7 to 46 fermions held together by springs and a Gaussian core in two dimensions

N identical fermions move in the two-dimensional continuum at zero total momentum, with H = Σpᵢ²/2m + Σv(rᵢⱼ) over all pairs and v(r) = r² + 2 exp(−(r/0.5)²). Units are ħ = m = 1. They have three spin states. Bound the bottom E of the spectrum when these hold 4 + 2 + 1, 8 + 2 + 2 or 21 + 16 + 9 particles.

Bounds are rounded outwards (lower ones down, upper ones up), with each boson energy in the summary rounded up. Gaps come from the printed numbers.

Pairs. At zero total momentum H is the sum over pairs of ap² + v with a = 2/N (Hall–Post), so an even pair is above that operator's lowest even level, and an odd pair above its lowest odd one. Even pairs outnumber odd ones by at most Σ(column − row) over the Young diagram whose columns are the spin populations.
Stars. H is also half the sum, over each choice of a central particle, of the others moving independently around it in ap² + v with a = 1/(N − 1) (Lévy-Leblond). They must fill its levels by Pauli's rule. Let Fₙ be the sum of the lowest n states; labels such as 1p count the levels within a partial wave. A spin state with n particles then contributes [(N − n)Fₙ + nFₙ₋₁]/2.
Upper bounds come from determinants of oscillator orbitals, the lowest being exp(−r²/2s), filled in the order x, y, xx, xy, …. With Q quanta, their internal kinetic energy is (Q + (N − 1))/2s, and their potential energy is a sum of Talmi integrals Iₖ, the means of v in the densities r²ᵏ exp(−r²/2s). As v is convex in r², any tangent α + λr² lies below it, and that solvable problem bounds E from the same side (envelope theory).

N = 4 + 2 + 1. At a = 2/7 the even and odd levels are at least 1.592 and 2.315. The diagram gives −3, so at least 12 of the 21 pairs are odd, and E ≥ 9 × 1.592 + 12 × 2.315 ≥ 42.10. At a = 1/6 the lowest states are at or above 1.407 (1s), 1.872 (1p ×2) and 2.546 (1d ×2), so E ≥ 1.5 F₄ + 2 F₃ + 2.5 F₂ + 4 F₁ = 1.5 × 7.697 + 2 × 5.151 + 2.5 × 3.279 + 4 × 1.407 ≥ 35.67. The determinant has Q = 5 and ⟨H⟩ = 5.5/s + (131/16)I₀ + (181/16)I₁ − (27/16)I₂ + (51/16)I₃. At s = 0.309, I₀, I₁, … ≈ 1.194, 1.402, 1.902, 2.486, so ⟨H⟩ ≈ 17.80 + 30.35 and E ≤ 48.15. The tangent at r = 1.02 has α ≈ 0.1609 and λ ≈ 0.8753, so E ≥ 21α + 11√(14λ) ≥ 41.88.

N = 8 + 2 + 2. At a = 1/6 the even and odd levels are at least 1.407 and 1.872. The diagram gives −24, so at least 45 of the 66 pairs are odd, and E ≥ 21 × 1.407 + 45 × 1.872 ≥ 113.7. At a = 1/11 the lowest states are at or above 1.260 (1s), 1.524 (1p ×2), 1.963 (1d ×2), 2.315 (2s) and 2.486 (1f ×2), so E ≥ 2 F₈ + 4 F₇ + 10 F₂ + 2 F₁ = 2 × 15.521 + 4 × 13.035 + 10 × 2.784 + 2 × 1.260 ≥ 113.5. The determinant has Q = 16 and ⟨H⟩ = 13.5/s + (127/8)I₀ + (2575/64)I₁ − (375/16)I₂ + (1389/32)I₃ − (365/16)I₄ + (815/64)I₅. At s = 0.235, I₀, I₁, … ≈ 1.1644, 1.1811, 1.4937, 1.9091, 2.3601, 2.8235, so ⟨H⟩ ≈ 57.45 + 95.98 and E ≤ 153.5. The tangent at r = 1.03 has α ≈ 0.1506 and λ ≈ 0.8852, so E ≥ 66α + 27√(24λ) ≥ 134.3.

N = 21 + 16 + 9. At a = 1/23 the even and odd levels are at least 1.132 and 1.251. The diagram gives −332, so on average at least 683.5 of the 1035 pairs are odd, and E ≥ 351.5 × 1.132 + 683.5 × 1.251 ≥ 1252. At a = 1/45 the lowest states are at or above 1.043 (1s), 1.097 (1p ×2), 1.231 (1d ×2), 1.418 (1f ×2), 1.573 (2s), 1.641 (1g ×2), 1.668 (2p ×2), 1.832 (2d ×2), 1.888 (1h ×2), 2.035 (2f ×2), 2.056 (3s) and 2.151 (1i ×2), so E ≥ 12.5 F₂₁ + 10.5 F₂₀ + 15 F₁₆ + 8 F₁₅ + 18.5 F₉ + 4.5 F₈ = 12.5 × 34.594 + 10.5 × 32.443 + 15 × 24.166 + 8 × 22.278 + 18.5 × 11.749 + 4.5 × 10.108 ≥ 1576. The determinant has Q = 132 and ⟨H⟩ = 88.5/s + ⟨V⟩. At s = 0.126, ⟨H⟩ ≈ 702.4 + 1393.8 and E ≤ 2097. The tangent at r = 0.958 has α ≈ 0.2378 and λ ≈ 0.7964, so E ≥ 1035α + 177√(92λ) ≥ 1761.

Summary. The first bound puts every pair in the even level. The gap is between the best lower bound and the upper one, relative to the trial state's kinetic energy.
N | no Pauli rule | parity | stars | envelope | upper bound | gap
4 + 2 + 1 | 33.43 | 42.10 | 35.67 | 41.88 | 48.15 | 34% (parity)
8 + 2 + 2 | 92.8 | 113.7 | 113.5 | 134.3 | 153.5 | 33% (envelope)
21 + 16 + 9 | 1171 | 1252 | 1576 | 1761 | 2097 | 48% (envelope)
Subtracting the energy of a Gaussian state of as many bosons proves that antisymmetry costs at least 42.10 − 34.25 = 7.85 for N = 7, 134.3 − 96.5 = 37.8 for N = 12 and 1761 − 1297 = 464 for N = 46.